Classical spins with Dzyaloshinskii–Moriya terms on the square-octagon lattice, with J₁, D₁ and J₂

The infinite square-octagon lattice consists of the integer points (x, y) with exactly one coordinate divisible by 3, with metric R² = x² + y². Each site has a classical unit vector S in three dimensions, and each pair of class 1 has the energy J₁ S·S′ + D₁ n·(S×S′) and each pair of class 2 has the energy J₂ S·S′. For the separation (x, y) from S to S′, n is the shortest integer vector along (x, y, 0).

class | R² | example | pairs per site
1 | 1 | (1,0) to (2,0) | 1/2
2 | 2 | (1,0) to (0,1) | 1

Bound the ground-state energy per site, E₀, for (J₁, D₁, J₂) = (−3, −2, 3), (4, −1, 1), (1, 3, −2) and (−4, 6, 1).

Decimal bounds are rounded outwards (lower ones down, upper ones up). Gaps come from the printed bounds.

The Luttinger–Tisza method relaxes |S| = 1 on every site to ⟨|S|²⟩ = 1 on average. The energy is then a quadratic form in Fourier modes, so E₀ ≥ min λ(k), where λ is the lowest eigenvalue of Λ = ½ Σ M e^(ik·r), summed over the separations r from one sublattice to another, with M the matrix of a bond S·MS′. Here k·r = ux + vy, and the sublattices are those of (0,1), (1,0), (0,2) and (2,0). The nonzero upper entries are
Λ(1x,2x) = Λ(1y,2y) = Λ(1z,2z) = (1/2)J₂ e^(i(u−v))
Λ(1x,3x) = Λ(1y,3y) = Λ(1z,3z) = (1/2)J₁ e^(iv)
Λ(1x,3z) = −(1/2)D₁ e^(iv)
Λ(1x,4x) = Λ(1y,4y) = Λ(1z,4z) = Λ(2x,3x) = Λ(2y,3y) = Λ(2z,3z) = (1/2)J₂ e^(i(−u−v))
Λ(1z,3x) = (1/2)D₁ e^(iv)
Λ(2x,4x) = Λ(2y,4y) = Λ(2z,4z) = (1/2)J₁ e^(iu)
Λ(2y,4z) = (1/2)D₁ e^(iu)
Λ(2z,4y) = −(1/2)D₁ e^(iu)
Λ(3x,4x) = Λ(3y,4y) = Λ(3z,4z) = (1/2)J₂ e^(i(−u+v))

Symmetric points of the zone, with some exact eigenvalues, are:
k₁ = (0°, 0°): −J₁/2 (×2), and ten more
k₂ = (60°, 0°)
k₃ = (60°, 60°): J₁/2 (×2), and ten more

For (−3, −2, 3), the largest singular value of M is √13 in class 1 and 3 in class 2, so term by term E₀ ≥ −(1/2)·√13 − 3 ≥ −4.81.
In floating point, λ = −4.6623, −3.6274, −5/2 at the symmetric points. The least found is −4.7014, at k = (7.9°, 7.9°). A grid of N steps along each reciprocal period misses at most B(2π/N)²/8, where B sums bounds on Λ's second derivatives in those phases. With B = 11/9, the grids N = 8, 64, 8192 (refined only where needed, in interval arithmetic) have the least λ = −4.6903, −4.70123, −4.7014, and so prove E₀ ≥ −4.785, −4.7028, −4.7015, in 0.5 s. The eigenvector there is elliptical, with axis ratio 0.76 on the first sublattice.
Noncoplanar spins, optimized in the 36-site cell with periods (3,0), (0,27) (directions not listed), have energies per site, coupling by coupling, of (−1.3301, −0.3864, −2.9755) and E ≤ −4.6920. So −4.7015 ≤ E₀ ≤ −4.6920. Relative to the size of the upper bound, the gaps were 2.5% (terms) and 0.20% (Luttinger–Tisza).

For (4, −1, 1), the largest singular value of M is √17 in class 1 and 1 in class 2, so term by term E₀ ≥ −(1/2)·√17 − 1 ≥ −3.0616.
Here λ = −2.0811, −2.3360, −3.0495 at the symmetric points. The least found is −3.0495, at k₃. With B = 7/9, the grids N = 8, 64, 8192 each have the least λ = −3.0495, and so prove E₀ ≥ −3.110, −3.0505, −3.0496, in 1 s.
Noncoplanar spins, optimized in the 8-site cell with periods (3,3), (3,−3) (directions not listed), have energies (−1.9612, −0.0980, −0.9903) and E ≤ −3.0495. So −3.0496 ≤ E₀ ≤ −3.0495. The gaps were 0.40% (terms) and 0.0033% (Luttinger–Tisza, all from the grid and rounding).

For (1, 3, −2), the largest singular value of M is √10 in class 1 and 2 in class 2, so term by term E₀ ≥ −(1/2)·√10 − 2 ≥ −3.59.
Here λ = −2.5811, −2.8470, −3.1213 at the symmetric points. The least found is −3.2923, at k = (39.9°, 39.9°). With B = 8/9, the grids N = 8, 64, 8192 have the least λ = −3.2759, −3.2922, −3.2923, and so prove E₀ ≥ −3.345, −3.2933, −3.2924, in 0.3 s. The eigenvector there is elliptical, with axis ratio 0.84 on the first sublattice.
Noncoplanar spins, optimized in the 12-site cell with periods (3,3), (−3,6) (directions not listed), have energies (−0.218696, −1.153196, −1.916703) and E ≤ −3.2885. So −3.2924 ≤ E₀ ≤ −3.2885. The gaps were 9.2% (terms) and 0.12% (Luttinger–Tisza).

For (−4, 6, 1), the largest singular value of M is √52 in class 1 and 1 in class 2, so term by term E₀ ≥ −(1/2)·√52 − 1 ≥ −4.61.
Here λ = −4.4051, −4.0671, −3.8541 at the symmetric points. The least found is −4.4051, at k₁. With B = 4/3, the grids N = 8, 64, 8192 each have the least λ = −4.4051, and so prove E₀ ≥ −4.51, −4.4068, −4.4052, in 7 s.
Noncoplanar spins with periods (3,0), (0,3), pointing along [0,848,−1811] at (1,0); [848,0,1811] at (0,1); [0,−848,−1811] at (2,0); [−848,0,1811] at (0,2), have energies (−1.28068, −2.30427, −0.82017) and E ≤ −4.4051. So −4.4052 ≤ E₀ ≤ −4.4051. The gaps were 4.7% (terms) and 0.0023% (Luttinger–Tisza, all from the grid and rounding).